Is there a gap in a qutrit chain with the moves 001 ↔ 010 and 022 ↔ 112 ↔ 211?

Each site of an infinite chain has the states |0⟩, |1⟩, |2⟩, and H = Σhᵢ, where hᵢ acts on 3 consecutive sites as P₁ + P₂, with orthogonal projectors on
P₁: 2|001⟩ + |010⟩
P₂: 3|022⟩ − |112⟩ + 2|211⟩
Bound Δ, the infimum of the positive spectrum over all finite defects and domain walls between zero-energy states.

All bounds are rounded outwards (lower ones down, upper ones up). The percentage width comes from the printed bounds, as does the factor after “at least”, which is rounded down.

The moves conserve the count N(1) + 2N(2). Up to period 3, the repeating patterns on which no term acts are 0, 1, 2, 02, 12, 002, 011, 012, 021 and 122.

Upper bounds. H maps a finite defect in such patterns only to other shapes and positions of it, and any positive level among these is at least Δ (z is the Bloch phase per step, tried at ±1). A search of hundreds of defects for low levels gave these examples:
- …111 00 111… and …111 010 111… form a closed class, which stays in place. On it 5H = [[4,2], [2,1]]. Here there is 1 zero mode, and the next level is 1.
- …222 0 222… and …222 11 222… form a closed class, which travels in steps of 1. On it 14H = [[9,−3+6z⁻¹], [−3+6z,5−2z−2z⁻¹]]. At z = 1 there is 1 zero mode, and the next level is 5/7.
- …000 1 000… only hops, in steps of 1. On it 5H = 5 + 2z + 2z⁻¹. At z = −1 this is 1/5.
- …0202 2 111… reaches more than 1000 shapes. Keeping 3, 10, 40, 200, 1000 of them, always adding the narrowest neighbour (widths up to 4, 6, 8, 10, 12), and minimizing ⟨H²⟩/⟨H⟩, which ignores zero modes, gives Δ ≤ 0.107, 0.0991, 0.0961, 0.0944, 0.0932, the last at z = −1.

On 4 sites, h₁+h₂ splits the strings on which it acts into connected classes:
0001 0010 0100: [[4,2,0], [2,5,2], [0,2,1]]/5, eigenvalues 0, 3/5, 7/5
0011 0101 (and 3 more with this spectrum): [[4,2], [2,1]]/5, eigenvalues 0, 1
0022 0112 0211 (and 3 more with this spectrum): [[9,−3,6], [−3,1,−2], [6,−2,4]]/14, eigenvalues 0 (×2), 1
0222 1122 2022 2112 2211: [[9,−3,0,6,0], [−3,1,0,−2,0], [0,0,9,−3,6], [6,−2,−3,5,−2], [0,0,6,−2,4]]/14, eigenvalues 0 (×3), 6/7, 8/7

On 5 sites, h₁+h₂+h₃ has these lowest classes:
00001 00010 00100 01000: [[4,2,0,0], [2,5,2,0], [0,2,5,2], [0,0,2,1]]/5, characteristic polynomial x(x − 1)(25x² − 50x + 17), eigenvalues 0, (5 − 2√2)/5, 1, (5 + 2√2)/5
00011 00101 00110 01001 01010: [[4,2,0,0,0], [2,5,0,2,0], [0,0,4,0,2], [0,2,0,5,2], [0,0,2,2,2]]/5, characteristic polynomial x(625x⁴ − 2500x³ + 3525x² − 2050x + 404), eigenvalues 0, 0.416, 0.863, 1.14, 1.58
00012 00102 01002 (and 2 more with this spectrum): [[4,2,0], [2,5,2], [0,2,1]]/5, eigenvalues 0, 3/5, 7/5
00022 00112 00211 01012: [[45,−15,30,0], [−15,61,−10,28], [30,−10,20,0], [0,28,0,14]]/70, characteristic polynomial x²(35x² − 70x + 33), eigenvalues 0 (×2), (35 − √70)/35, (35 + √70)/35
00122 01022 01112 01211: [[56,28,0,0], [28,59,−15,30], [0,−15,5,−10], [0,30,−10,20]]/70, characteristic polynomial x²(70x² − 140x + 61), eigenvalues 0 (×2), (70 − 3√70)/70, (70 + 3√70)/70
the 9 strings connected to 00222: characteristic polynomial x⁵(49x² − 77x + 27)(49x² − 119x + 69), eigenvalues 0 (×5), (11 − √13)/14, (17 − √13)/14, (11 + √13)/14, (17 + √13)/14

Lower bounds. Let εₘ be the least nonzero level of m consecutive terms with open ends. Terms more than 2 apart commute, so their products are ≥ 0, and ‖h‖ ≤ 1. Squaring the block and adding its translates, as Knabe did, then gives Δ ≥ (mεₘ − 2²)/(m − 2), which no length below makes positive. More flexibly, a semidefinite program makes Σᵢⱼhᵢhⱼ/(m − |i − j|) − γΣhᵢ/m + Y⊗1 − 1⊗Y ≥ 0 on the block, where Y acts on the excited states of m − 1 terms, within each class of strings that they connect. Over all translates Y cancels and only distant products are missing, so H² ≥ γH and Δ ≥ γ.
m | largest matrix | εₘ ≥ | in the class of | unknowns in Y | γ | seconds
3 | 9 | 0.4158 | 00011 | 14 | fails (≈ −0.12) | 0.04
4 | 21 | 0.3435 | 000011 | 81 | 0.0205 | 0.5
5 | 37 | 0.2720 | 0000111 | 433 | 0.0855 | 2
6 | 91 | 0.2506 | 00000111 | 2254 | 0.0876 | 11

What mattered at m = 5. Each version of that inequality is limited by a worst block state (uncertified), whose products at distance 0, 1, … add up to about the best γ, in units of its energy. With Y = 0 it has 24, 6, 45, 8, 17% of its energy on successive terms, whereas Y forces equal shares.
version | % of its energy in the leading parts of h | products by distance | γ
Y = 0 | P₁: 100 | 1.000, −0.297, −0.805, 0.005, 0.013 | none
no products beyond distance 2 | P₁: 100 | 1.000, −0.278, −0.771 | none
full | P₁: 100, the rest: <1 | 1.0000, −0.3008, −0.6272, 0.0035, 0.0100 | 0.0855

So 0.0876 ≤ Δ ≤ 0.0932, a width of 6.0% of the upper bound. The level ε₆ exceeds Δ by a factor of at least 2.6.